Lehmann's bounds on two ¹Σ⁺ levels of two electrons on three charges 1/2 (line with spacings R and 5R/4, R = 5 bohr)

Two electrons move in the continuum around fixed point charges: X(1), X(2) and X(3) lie on a line in that order, with spacings R and 5R/4, where R = 5. In atomic units Ĥ = h₁ + h₂ + 1/r₁₂, with h = −∇²/2 − (1/2)/r_X(1) − (1/2)/r_X(2) − (1/2)/r_X(3). Energies omit the Coulomb energy among the centres, (1/4)/5 + (1/4)/6.25 + (1/4)/11.25 ≈ 0.112. The point group is C∞v, of whose rotations about the z axis only multiples of 45° are used to sort the states. In the sector ¹Σ⁺ (totally symmetric), the levels are E₀ ≤ E₁ ≤ …, with each multiplet counted once. Enclose the lowest few together.

Energy bounds are rounded outwards (lower ones and ρ down, upper ones up), and certified gaps are rounded up. The height above E₀ and its percentage come from the printed bounds.

The states of h below −0.052 are counted by the eigenvalues above 1 of its Birman–Schwinger kernel. Expanding that in 1518 Sturmians, with a bound on the rest, shows that eigenvalue number 32 is at most 0.968, so there are only 31: 11×σ + 6×π + 3×δ + φ. Gaussian orbitals |i⟩ approximate those, and 3×π + 4×σ + δ more allow for correlation. Bounds on their residuals prove h ≥ Σ eᵢ|i⟩⟨i| − 0.052(1 − P), where P projects on all 43. These are the main ones used below, with their radius about the centre of charge, their mean inverse distance from each kind of centre (which shows where they sit) and their e:

orbital | √⟨r²⟩ | ⟨1/r_X(1)⟩ | ⟨1/r_X(2)⟩ | ⟨1/r_X(3)⟩ | e
1σ | 3.87 | 0.28 | 0.45 | 0.16 | −0.3147
2σ | 5.95 | 0.26 | 0.20 | 0.34 | −0.2556
3σ | 6.06 | 0.29 | 0.29 | 0.28 | −0.2168
4σ | 8.7 | 0.13 | 0.16 | 0.12 | −0.1280

Without repulsion a configuration has its bare energy, the sum of its e. A state with an electron outside P is only known to lie above −0.3147 − 0.052 = −0.3667, a ceiling on every bound from these orbitals. Bazley's projection restores part of the repulsion: by Cauchy–Schwarz, 1/r₁₂ is at least the operator that is (Q r₁₂ Q)⁻¹ on a set Q of configurations and 0 elsewhere, so that replacement lowers every level.

Alone in Q, a configuration is lifted by 1/⟨r₁₂⟩, which is less than its true ⟨1/r₁₂⟩, while the others stay at their bare energies. The lowest few are:

sector | configuration | bare | ⟨r₁₂⟩ | bare + 1/⟨r₁₂⟩ | ⟨1/r₁₂⟩
¹Σ⁺ | (1σ)² | −0.3147 − 0.3147 = −0.6294 | 4.636 | −0.41 | 0.292
¹Σ⁺ | 1σ 2σ | −0.3147 − 0.2556 = −0.5703 | 5.692 | −0.39 | 0.236
¹Σ⁺ | 1σ 3σ | −0.3147 − 0.2168 = −0.5315 | 6.088 | −0.37 | 0.267
¹Σ⁺ | (2σ)² | −0.2556 − 0.2556 = −0.5112 | 7.166 | −0.37 | 0.223
¹Σ⁺ | 2σ 3σ | −0.2556 − 0.2168 = −0.4724 | 5.014 | −0.27 | 0.290
¹Σ⁺ | 1σ 4σ | −0.3147 − 0.1280 = −0.4427 | 8.729 | −0.33 | 0.151
¹Σ⁺ | (3σ)² | −0.2168 − 0.2168 = −0.4336 | 7.481 | −0.30 | 0.212

That projection supplies a ρ ≤ Eₙ. Take the lowest n Ritz functions ψ of K correlated Gaussians, with upper bounds λ and residuals r = (Ĥ − λ)ψ. If their matrix of (Ĥ − x)(Ĥ − ρ) has k negative eigenvalues, then at least k levels lie between x and ρ, so Eₙ₋ₖ > x. That is Lehmann's bound. Even with half its kinetic energy, h is certified to stay above −0.47. So with T the electrons' kinetic energy and any s > 0, Ĥ + c ≥ (T + s)/2 for c = 0.94 + s/2. Dividing the product by Ĥ + c gives a weighted bound, in which (ρ + c)μ takes the place of ‖r‖² when x is near λ, for a certified μ ≥ 2⟨r|(T + s)⁻¹|r⟩. For comparison, "one by one" estimates the gap from applying that to single functions from the top down, each taking as its ρ the better of the result for the level above and Bazley's bound on it.

¹Σ⁺ has 15·16/2 (σ⊗σ) + 9·10/2 (π⊗π) + 4·5/2 (δ⊗δ) + 1·2/2 (φ⊗φ) = 176 configurations. With Q made from the lowest orbitals:

orbitals | size of Q | E₀ ≥ | E₁ ≥ | E₂ ≥
1 | 1 | −0.5703 | −0.5315 | −0.5112
2 | 3 | −0.5315 | −0.4724 | −0.4427
3 | 6 | −0.4498 | −0.4427 | −0.4235
5 | 7 | −0.4496 | −0.4427 | −0.4235
8 | 13 | −0.4495 | −0.4235 | −0.4086
12 | 25 | −0.4494 | −0.4055 | −0.3943
18 | 47 | −0.4492 | −0.3942 | −0.3771
31 | 94 | −0.4492 | −0.3940 | −0.3681
37 | 134 | −0.4489 | −0.3933 | −0.3675
43 | 176 | −0.4487 | −0.3929 | −0.3671

Take n = 2, ρ = −0.368, s = 0.2 and c = 1.04. In brackets is each Ritz value's gap to its weighted lower bound, with both rounded outwards:

K | λ₀ | λ₁ | seconds
8 | −0.438 (0.369) | −0.378 (0.194) | 0.3
16 | −0.4449 (0.1233) | −0.3873 (0.1068) | 0.7
32 | −0.4471 (0.0133) | −0.3903 (0.0535) | 1.7
64 | −0.44770 (0.00212) | −0.3911 (0.0115) | 3.9
128 | −0.44779 (0.00030) | −0.3912 (0.0016) | 13
256 | −0.447810 (0.000030) | −0.39128 (0.00017) | 46

At K = 256, the certified gaps compare with the estimates from the matrix's diagonal alone:

level | ‖r‖²/(ρ − λ) | unweighted gap | μ(ρ + c)/(ρ − λ) | weighted gap | one by one
E₀ | 0.00149/0.079810 ≈ 0.019 | 0.021 | 3.42×10⁻⁶·0.672/0.079810 ≈ 2.9×10⁻⁵ | 0.000030 | 3.9×10⁻⁵
E₁ | 0.00147/0.02328 ≈ 0.063 | 0.062 | 5.72×10⁻⁶·0.672/0.02328 ≈ 0.00017 | 0.00017 | 0.00017

level | leading configurations (uncertified) | best enclosure | height above E₀
E₀ | (1σ)² 34%, 1σ 3σ 27% | [−0.447840, −0.447810] | —
E₁ | 1σ 2σ 46%, (1σ)² 24% | [−0.39145, −0.39128] | [0.056360, 0.056560] (±0.18%)